Ground-state bootstrap of an anharmonic well in a magnetic field

A spinless particle of unit mass and charge moves in ℝ², with ħ = 1, in a uniform field B = 2 across the plane. H = ½(p − A)² + V, with A = ½B(−y, x) and
  V = 0.5x⁴ + 0.1y⁴ − 0.5x.
Bound the ground energy E₀ on both sides.

Bounds, including those on V and trial energies, are rounded outwards (lower ones down, upper ones up). Widths, growth factors and percentages come from the printed numbers, and keep two significant digits.

Expanded,
  H = 0.5p_x² + 0.5p_y² − xp_y + yp_x + 0.5x⁴ + 0.1y⁴ + 0.5x² + 0.5y² − 0.5x.
Means are averaged over the symmetry y → −y with complex conjugation. The equations of motion are
  i[H, x] = p_x + y
  i[H, y] = p_y − x
  i[H, p_x] = p_y − 2x³ − x + 0.5
  i[H, p_y] = −p_x − 0.4y³ − y
and stationarity gives
  O = y: ⟨p_y⟩ − ⟨x⟩ = 0
  O = p_x: ⟨p_y⟩ − 2⟨x³⟩ − ⟨x⟩ + 0.5 = 0
  O = xy: ⟨xp_y⟩ + ⟨yp_x⟩ − ⟨x²⟩ + ⟨y²⟩ = 0
  O = xp_x: ⟨p_x²⟩ + ⟨xp_y⟩ + ⟨yp_x⟩ − 2⟨x⁴⟩ − ⟨x²⟩ + 0.5⟨x⟩ = 0
  O = yp_y: ⟨p_y²⟩ − ⟨xp_y⟩ − ⟨yp_x⟩ − 0.4⟨y⁴⟩ − ⟨y²⟩ = 0
No operator lowers the ground energy, so ⟨O†[H, O]⟩ ≥ 0:
  O = x − iy: −⟨xp_y⟩ + ⟨yp_x⟩ + ⟨x²⟩ + ⟨y²⟩ + 1 ≥ 0
  O = p_x + ip_y: −⟨p_x²⟩ − ⟨p_y²⟩ + 2⟨x³p_y⟩ − 0.4⟨y³p_x⟩ + ⟨xp_y⟩ − ⟨yp_x⟩ − 0.5⟨p_y⟩ + 3⟨x²⟩ + 0.6⟨y²⟩ + 1 ≥ 0
  O = p_x − ip_y: ⟨p_x²⟩ + ⟨p_y²⟩ − 2⟨x³p_y⟩ + 0.4⟨y³p_x⟩ − ⟨xp_y⟩ + ⟨yp_x⟩ + 0.5⟨p_y⟩ + 3⟨x²⟩ + 0.6⟨y²⟩ + 1 ≥ 0
  O = p_x − ix: −⟨p_x²⟩ + ⟨xp_y⟩ − ⟨yp_x⟩ − 2⟨x⁴⟩ + 2⟨x²⟩ + 0.5⟨x⟩ + 1 ≥ 0
  O = p_y − iy: −⟨p_y²⟩ + ⟨xp_y⟩ − ⟨yp_x⟩ − 0.4⟨y⁴⟩ − 0.4⟨y²⟩ + 1 ≥ 0

The lowest Landau level and V ≥ −0.237, which a sum of squares proves, give E₀ ≥ 0.763. With mixed moments, H equals 1.03 + v†Gv, where the positive pivots of G's Gaussian elimination show that it is a sum of squares:
  v = (p_y, ip_x, y², x², iy, x, 1), G = [0.5, −0.4, 0, 0, −0.547, −0.5, 0; −0.4, 0.5, 0, 0.155, 0.5, 0.619, −0.114; 0, 0, 0.1, 0, 0, 0, −0.061; 0, 0.155, 0, 0.5, 0.053, 0, −0.184; −0.547, 0.5, 0, 0.053, 0.622, 0.623, −0.0391; −0.5, 0.619, 0, 0, 0.623, 0.868, −0.095; 0, −0.114, −0.061, −0.184, −0.0391, −0.095, 0.136], pivots ≈ 0.50, 0.18, 0.10, 0.37, 0.0019, 0.0045, 0.0064
So E₀ ≥ 1.03.

By themselves, squares O†O with O above weight 2 add nothing, since their leading terms can't cancel. They count in the rows that impose both ⟨O†O⟩ ≥ 0 and ⟨O†[H, O]⟩ ≥ 0. The weights are 1 for x and y and 2 for each momentum. The table has the least and greatest ⟨H⟩ that the constraints allow, for all O up to a weight, from exactly checked semidefinite duals. The width between them is relative to E₀ − min V ≈ 1.40.

constraints | free moments | lower | upper | width | seconds
squares only | 16 | 1.03 | none | — | 0.02
both, weight 2 | 13 | 1.03 | 1.47 | 0.31 | 0.02
both, weight 3 | 27 | 1.1607 | 1.176 | 0.011 | 0.1
both, weight 4 | 43 | 1.1619532 | 1.16214 | 1.3×10⁻⁴ | 0.3
both, weight 5 | 70 | 1.16196145 | 1.16196190 | 3.2×10⁻⁷ | 3

A trial state with 46 oscillator states a mode gives E₀ ≤ 1.16196148. With constraints left out at weight 3, each bound's distance from the opposite end of the best interval, [1.16196145, 1.16196148], grows by the factor in brackets:

restriction | lower | upper
momenta appear in no product | 1.148 (×11) | 1.47 (×22)
no O above weight 2 mixes variables | 1.1590 (×2.3) | 1.179 (×1.2)
⟨O†[H, O]⟩ ≥ 0 only to weight 2, stationarity kept | 1.03 (×100) | 1.47 (×22)
⟨O†O⟩ only to weight 2 | 1.04 (×97) | 1.46 (×21)

With ⟨H⟩ at most the trial state's energy, the constraints bound other means, beside uncertified values.

mean of | certified at weight 3 | an optimum with squares only
L = xp_y − yp_x | [0.159, 0.176] | 0.17
x² + y² | [0.845, 0.861] | 0.97
x | [0.3012, 0.3080] | 0.26
x² − y² | [−0.146, −0.127] | −0.24
(x² + y²)² | [1.368, 1.399] | 1.03

The trial states (x + iy)ᵐ exp(−(x² + y²)/4v) have energies
  m = 0: 0.25/v + v + 1.8v² ≤ 1.284 at v = 0.34
  m = 1: 0.5/v − 1 + 2v + 5.4v² ≤ 1.752 at v = 0.31
At B = 0, weight 3 and a trial state put the ground energy in [0.7718, 0.7754], so the diamagnetic shift is in [0.38656, 0.39017]. Keeping the zero-field state adds B²⟨x² + y²⟩/8 ≈ 0.515, which is 32% above the shift's upper bound. In other fields, at weight 3:

B | E₀ | ⟨xp_y − yp_x⟩
1 | [0.878, 0.903] | [0.066, 0.109]
3 | [1.5440, 1.5538] | [0.273, 0.346]
4 | [1.9773, 1.9843] | [0.432, 0.516]